Vibrational levels v = 0 to 5 of ¹¹⁴Cd³⁷Cl

The ²Σ⁺ state of ¹¹⁴Cd³⁷Cl, not rotating and with electron spin ignored, is modelled in cm⁻¹ on the whole line by

H = −1.184 d²/dx² + V, V = 21320y² − 700y³ + 900y⁴ − 200y⁵ + 400y⁶, y = 1 − e⁻ˣ < 1.

Here x = 1.4(r − 2.353) for a bond length r in Å, and the reduced mass 27.909 u gives the kinetic coefficient K = 1.184. V was fitted to CCSD(T)/def2-TZVPP energies from 2.16 to 2.77 Å (rms error 0.3 cm⁻¹ about its unrounded minimum) and made to keep a single well outside that range; the rounded numbers define H.

Enclose the eigenvalues E₀ < … < E₅. Could a single Morse curve have these 6 levels? All claims are about this model, not about experiment.

Bounds, including derived ones and any figure marked "at least", are rounded outwards (lower ones down, upper ones up). Unless stated otherwise, widths and differences come from the printed numbers.

A lower bound on E₅ from a trial function needs one on E₆ first. The Morse curve M = 21230(y − 0.0005)² − 1 lies under V, since V − M ≈ 0.9947 + 21.23y + 90y² − 700y³ + 900y⁴ − 200y⁵ + 400y⁶ is never negative for y ≤ 1 (Sturm's theorem). Its levels, 316.9302(v + ½) − 1.184(v + ½)² − 1, are lower bounds by the min–max principle: E₀ ≥ 157.1, E₁ ≥ 471.7, E₂ ≥ 783.9, E₃ ≥ 1093.7, E₄ ≥ 1401.2, E₅ ≥ 1706.3 and E₆ ≥ 2009.0.

As trial functions take φ_v = exp(−(133.79 − v)x − 134.4e⁻ˣ) L_v^(267.58 − 2v)(268.8e⁻ˣ), with L a Laguerre polynomial. They are the eigenfunctions of a Morse curve close to 21387(y − 0.000818)², and their mean energies ε and variances σ² are rational. Kato's inequalities, ε − σ²/(β − ε) ≤ E_v ≤ ε + σ²/(ε − α) for E_(v−1) ≤ α < ε < β ≤ E_(v+1), pass each level's best bound so far to its neighbour. Going down, the first step is 1712.36685 − 14.160/(2009.0 − 1712.36685) for E₅. Going up from E₀ ≤ 158.6199, the first step is 474.03369 + 6.0018/315.41379 for E₁.

v | ε | σ² | lower | upper
0 | 158.61987 | 2.910 | 158.6106 | 158.6199
1 | 474.03369 | 6.0018 | 474.0145 | 474.0528
2 | 787.11437 | 5.7592 | 787.0958 | 787.1328
3 | 1097.86285 | 5.1616 | 1097.8461 | 1097.8795
4 | 1406.28005 | 7.0566 | 1406.2569 | 1406.3030
5 | 1712.36685 | 14.160 | 1712.3191 | 1712.4132

Lehmann's method uses all functions at once: if (H − λ)(H − 2009.0) is negative on a j-dimensional space, at least j levels lie between λ and 2009.0, and as at most 6 lie below that, E_(6−j) > λ. Take exp(−(128.79 + k)x − 134.4e⁻ˣ) for k = 0, …, N − 1, which span φ₀ to φ₅ at N = 6. With Ritz values from above, the widths, in parts per million of the fundamental (315.4 cm⁻¹), are as follows. The first row is the table above, and the others are taken before rounding. Only the first row's time includes optimizing the exponents.

functions | E₀ | E₁ | E₂ | E₃ | E₄ | E₅ | time
one each | 29 | 120 | 120 | 110 | 150 | 300 | 600 ms
N = 6 | <0.001 | 0.064 | 1.4 | 10 | 30 | 130 | 8 ms
N = 10 | <0.001 | <0.001 | <0.001 | <0.001 | <0.001 | 0.0021 | 10 ms
N = 14 | <0.001 | <0.001 | <0.001 | <0.001 | <0.001 | <0.001 | 20 ms

For v = 2 and 3, ε is provably below E_v (by up to 0.0023), so the mean alone would have been a false upper bound. The best of these enclosures for ¹¹⁴Cd³⁷Cl, rounded outwards, are:

v | E_v | E_v − 2E_(v−1) + E_(v−2)
0 | [158.61119, 158.61120] | –
1 | [474.03285, 474.03286] | –
2 | [787.11664, 787.11665] | [−2.33789, −2.33785]
3 | [1097.86357, 1097.86358] | [−2.33688, −2.33684]
4 | [1406.27468, 1406.27469] | [−2.33584, −2.33580]
5 | [1712.35095, 1712.35096] | [−2.33486, −2.33482]

A Morse spectrum has equal second differences, so these levels are not one. Extrapolating it from the lowest three gives 10E₂ − 15E₁ + 6E₀ for v = 5. That lies in [1712.34064, 1712.34095], and is too low by at least 0.010 cm⁻¹.

Gaps and ratios use the printed bounds unless stated. Intermediate decimals and uncertified values are each rounded from full precision.